Relaxation rate of a birth–death process with cooperatively repressed production

A count n = 0, 1, 2, … rises by one at rate b(n) = 6n + 100/(n² + 36) (division + cooperatively repressed production) and falls by one at rate d(n) = 0.5n(n + 5) + 16 min(n, 5) (recombination with an excess partner + service). Bound the generator's gap Δ, with no cut-off on n.

Bounds are rounded outwards (lower ones down, upper ones up), and the constant B in Hardy's inequality is rounded up. Percentages come from the printed bounds.

For any observable f, the differences f(n+1) − f(n) decay under a tridiagonal matrix whose row n is −d(n), a(n) = b(n) + d(n+1), −b(n+1). Constants drop out, so its lowest level is Δ. A positive trial vector with successive ratios v(n) gives Chen's Barta-type bound Δ ≥ inf κ(n), κ = a(n) − d(n)/v(n−1) − b(n+1)v(n).
With v = 1, κ = (n⁵ − n⁴ + 67n³ − 147n² + 1316n − 3896)/[(n² + 36)(n² + 2n + 37)] for n ≥ 5, and runs 13.1, 14.2, 275/18, 16.3, 17.3, 2.25, 3.21, 71/17, …. Its least value is at n = 5, so Δ ≥ 2.25.
With v = 6/5, κ = (5n⁶ + 23n⁵ + 939n⁴ + 2405n³ + 46400n² + 68772n + 692736)/[60(n² + 36)(n² + 2n + 37)] for n ≥ 5, and runs 11.3, 14.5, 266/15, 21.1, 24.6, 12.3, …. Its least value is at n = 0, so Δ ≥ 11.3.

From π(n+1)/π(n) = b(n)/d(n+1), the equilibrium π runs 0.841, 0.123, 0.027, 0.0066, …, with median 0. Hardy's inequality gives Δ ≥ 1/(4B), where B is the largest product of a tail's probability and the resistance Σ1/(πb) between it and the median. From the unrounded π, the largest is 0.1592 × 0.4282 for n ≥ 1. So Δ ≥ 1/(4 × 0.0682) ≥ 3.66.

To force κ ≥ x, take p(n) = b(n+1)v(n) from the pivots p(n) = a(n) − x − b(n)d(n)/p(n−1):
n | b | d | a | p at x = 13.6, rounded down | at 13.7, up
0 | 25/9 | 0 | 196/9 | 8.17 | 8.08
1 | 322/37 | 19 | 1765/37 | 13.8 | 13.6
2 | 14.5 | 39 | 74.5 | 19.9 | 19.3
3 | 182/9 | 60 | 920/9 | 27.6 | 25.7
4 | 337/13 | 82 | 1702/13 | 40.3 | 34.6
5 | 1930/61 | 105 | 8823/61 | – | 35
6 | 673/18 | 113 | 2869/18 | – | 25
7 | 734/17 | 122 | 2978/17 | – | −49.2
As p(4) ≥ (5/4)b(5), continue with v = 5/4. Then κ(5 + j) − 13.6 ≥ (j⁶ + 32j⁵ + 477j⁴ + 4070j³ + 19674j² + 49228j + 13318)/[10(j² + 12j + 72)(j² + 10j + 61)] ≥ 0, so Δ ≥ 13.6. The pivot −49.2 shows that a finite block has a level at or below 13.7, so Δ ≤ 13.7.

The same two tests, with x optimized:
pivots kept | tail v | Δ ≥ | Δ ≤ | width over the best upper bound | seconds
2 | 11/9 | 12.3 | 16.5 | 31% | 0.2
4 | 5/4 | 13.47 | 14.09 | 4.5% | 0.2
6 | 11/9 | 13.6373 | 13.737 | 0.73% | 0.2
9 | 10/9 | 13.6447 | 13.657 | 0.090% | 0.2
11 | 11/10 | 13.6449 | 13.6480 | 0.023% | 0.2
13 | 21/20 | 13.6451 | 13.6459 | 0.0059% | 0.2
15 | 51/50 | 13.6451 | 13.6454 | 0.0022% | 0.1

So 13.6451 ≤ Δ ≤ 13.6454, a width of 0.0022% of the upper bound. Hardy reaches 27% of that bound, and v = 6/5 reaches 83%. The test function n has ⟨b⟩/Var n ≈ 4.00/0.293, about 1.00 times that bound (uncertified).